Order of two Bloch levels at X in an orthorhombic lattice with space group Pmc2₁

A particle in the infinite continuum has H = −∇² + V, with

V = −C₁ + 0.8 C₂ + 0.8 C₃ − C₄
C₁ = cos x
C₂ = cos y
C₃ = sin y cos z
C₄ = cos x sin y sin z

The coordinates are the phases bᵢ·r of the cell's reciprocal basis, so ∇² = ∂x² + 1.5∂y² + 2∂z², with energies in units of ħ²b₁²/2m. Reciprocal vectors G = (h, j, l) have integer entries, and |G|² = h² + 1.5j² + 2l².

At Bloch vector k = (1/2, 0, 0), sector A is odd under (x, y, z) → (−x, y, z) and (−x, −y, z + π). Sector B is even under (−x, y, z) and (−x, −y, z + π). Bound their lowest levels, E_A and E_B, and Δ = E_B − E_A.

Bounds are rounded outwards (lower ones down, upper ones up). Percentages and bounds on Δ come from the printed numbers.

Term by term V ≥ −(1×1 + 0.8×1 + 0.8×1 + 1×1) = −3.6, and subdividing the cell proves V ≥ v = −2.52.

Sector A has symmetrized waves of kinetic energy 0.25, 1.75, 2.25, …, of which eleven are needed.

function | kinetic energy t | mean square
f₁ = sin(x/2) | 0.25 | 1/2
f₂ = sin(x/2) cos y | 1.75 | 1/4
f₃ = sin(3x/2) | 2.25 | 1/2
f₄ = sin(3x/2) cos y | 3.75 | 1/4
f₅ = sin(x/2) sin y cos z | 3.75 | 1/8
f₆ = sin(x/2) sin y sin z | 3.75 | 1/8
f₇ = sin(3x/2) sin y sin z | 5.75 | 1/8
f₈ = sin(x/2) cos 2y | 6.25 | 1/4
f₉ = sin(x/2) sin 2y cos z | 8.25 | 1/8
f₁₀ = sin(x/2) sin 2y sin z | 8.25 | 1/8
f₁₁ = sin(3x/2) sin 2y sin z | 10.25 | 1/8

C₁f₁ = −(1/2) f₁ + (1/2) f₃
C₂f₁ = f₂
C₃f₁ = f₅
C₄f₁ = −(1/2) f₆ + (1/2) f₇
Vf₁ = 0.5 f₁ + 0.8 f₂ − 0.5 f₃ + 0.8 f₅ + 0.5 f₆ − 0.5 f₇
C₁f₂ = −(1/2) f₂ + (1/2) f₄
C₂f₂ = (1/2) f₁ + (1/2) f₈
C₃f₂ = (1/2) f₉
C₄f₂ = −(1/4) f₁₀ + (1/4) f₁₁
Vf₂ = 0.4 f₁ + 0.5 f₂ − 0.5 f₄ + 0.4 f₈ + 0.4 f₉ + 0.25 f₁₀ − 0.25 f₁₁

So f₁ has energy θ = 0.25 + 0.5 = 0.75, and squared couplings (after normalization) w₂ = 0.8²/2 = 0.32, w₃ = 0.5² = 0.25, w₅ = 0.8²/4 = 0.16, w₆ = 0.5²/4 = 0.0625 and w₇ = 0.5²/4 = 0.0625. Orthogonal to f₁ and f₂, H ≥ t + v ≥ 2.25 − 2.52 = −0.27. So E = −0.52 is a lower bound if the Schur complement of H − E on f₁ and f₂ is nonnegative. Each other function lowers that by at most the product of its couplings over t + v − E, which leaves 1/2 × [[a, b], [b, c]], with
a = 1.27 − 0.25/0.25 − 0.2225/1.75 − 0.0625/3.75 ≥ 0.126
c = 1.385 − 0.125/1.75 − 0.08/4.25 − 0.055625/6.25 − 0.015625/8.25 ≥ 1.283
b = 0.4
As a > 0 and ac ≥ b², E_A ≥ −0.52. From above, f₁ + u f₂ has energy (0.75 + 0.8 u + 1.125 u²)/(1 + 0.5 u²), and u = −0.47 gives E_A ≤ 0.57.

Sector B starts at t = 0.25, 1.75, 2.25, …, of which eleven are needed.

function | t | mean square
g₁ = cos(x/2) | 0.25 | 1/2
g₂ = cos(x/2) cos y | 1.75 | 1/4
g₃ = cos(3x/2) | 2.25 | 1/2
g₄ = cos(3x/2) cos y | 3.75 | 1/4
g₅ = cos(x/2) sin y sin z | 3.75 | 1/8
g₆ = cos(x/2) sin y cos z | 3.75 | 1/8
g₇ = cos(3x/2) sin y sin z | 5.75 | 1/8
g₈ = cos(x/2) cos 2y | 6.25 | 1/4
g₉ = cos(x/2) sin 2y sin z | 8.25 | 1/8
g₁₀ = cos(x/2) sin 2y cos z | 8.25 | 1/8
g₁₁ = cos(3x/2) sin 2y sin z | 10.25 | 1/8

C₁g₁ = (1/2) g₁ + (1/2) g₃
C₂g₁ = g₂
C₃g₁ = g₆
C₄g₁ = (1/2) g₅ + (1/2) g₇
Vg₁ = −0.5 g₁ + 0.8 g₂ − 0.5 g₃ − 0.5 g₅ + 0.8 g₆ − 0.5 g₇
C₁g₂ = (1/2) g₂ + (1/2) g₄
C₂g₂ = (1/2) g₁ + (1/2) g₈
C₃g₂ = (1/2) g₁₀
C₄g₂ = (1/4) g₉ + (1/4) g₁₁
Vg₂ = 0.4 g₁ − 0.5 g₂ − 0.5 g₄ + 0.4 g₈ − 0.25 g₉ + 0.4 g₁₀ − 0.25 g₁₁

Here θ = 0.25 − 0.5 = −0.25, and w₂ = 0.8²/2 = 0.32, w₃ = 0.5² = 0.25, w₅ = 0.5²/4 = 0.0625, w₆ = 0.8²/4 = 0.16 and w₇ = 0.5²/4 = 0.0625. Keeping g₁ and g₂, with E = −0.92 below 2.25 − 2.52:
a = 0.67 − 0.25/0.65 − 0.2225/2.15 − 0.0625/4.15 ≥ 0.166
c = 1.085 − 0.125/2.15 − 0.08/4.65 − 0.055625/6.65 − 0.015625/8.65 ≥ 0.999
b = 0.4
As a > 0 and ac ≥ b², E_B ≥ −0.92. From above, g₁ + u g₂ has energy (−0.25 + 0.8 u + 0.625 u²)/(1 + 0.5 u²), and u = −0.47 gives E_B ≤ −0.43.

So far −1.49 ≤ Δ ≤ 0.09, which leaves the order open. Now let P project on a sector's n functions of least kinetic energy, listed above or not. Ritz's upper bound ignores the rest. Schur's lower bound keeps the couplings to them, but lowers V to −2.52 among them. Aronszajn's lowers W = V + 2.52 ≥ 0 to WP(PWP)⁻¹PW, and also bounds the second level, which Temple's inequality needs.

sector | n | Ritz (upper) | Schur | Aronszajn | Temple | (upper − best lower)/splitting | time
A | 1 | 0.75 | −1.02 | −0.88 | no bound | 170% | 4 ms
A | 3 | 0.44 | 0.16 | 0.19 | −0.16 | 26% | 4 ms
A | 8 | 0.357 | 0.341 | 0.342 | 0.317 | 1.6% | 4 ms
A | 20 | 0.3479 | 0.3466 | 0.3467 | 0.3423 | 0.13% | 5 ms
A | 45 | 0.3469496 | 0.3469409 | 0.3469410 | 0.3468629 | 0.00090% | 8 ms
B | 1 | −0.25 | −1.26 | −1.09 | no bound | 88% | 3 ms
B | 3 | −0.52 | −0.70 | −0.67 | −0.79 | 16% | 3 ms
B | 8 | −0.6057 | −0.6153 | −0.6148 | −0.6355 | 0.95% | 3 ms
B | 20 | −0.6119 | −0.6131 | −0.6131 | −0.6174 | 0.13% | 4 ms
B | 45 | −0.6128269 | −0.6128350 | −0.6128348 | −0.6129050 | 0.00082% | 7 ms

Hence −0.9597844 ≤ Δ ≤ −0.9597679, and B is lower. Among all the levels at this k (uncertified), E_A is band 2 and E_B is band 1.

First-order perturbation theory gives Δ = −1. Second order gives 0.75 − 0.32/1.5 − 0.25/2 − 0.2225/3.5 − 0.0625/5.5 ≈ 0.3367 for A, which is provably too low, by about 1.1% of |Δ|. For B it gives −0.25 − 0.32/1.5 − 0.25/2 − 0.2225/3.5 − 0.0625/5.5 ≈ −0.6633, which is provably too low, by about 5.3% of |Δ|.

Against E_A ≈ 0.34694, at n = 8 the Ritz value, 0.35606, is 0.00912 too high and the Schur bound, 0.34166, is 0.00528 too low. The omitted part of the state has mean kinetic energy 7.3 and mean potential −0.2 (uncertified), where the bound assumes −2.52. Giving every omitted function the least of their kinetic energies, 6.25, makes the Schur bound 0.33651, which multiplies its error by 2.0. Using the floor −3.6 instead makes the Schur bound 0.33620, which multiplies its error by 2.0.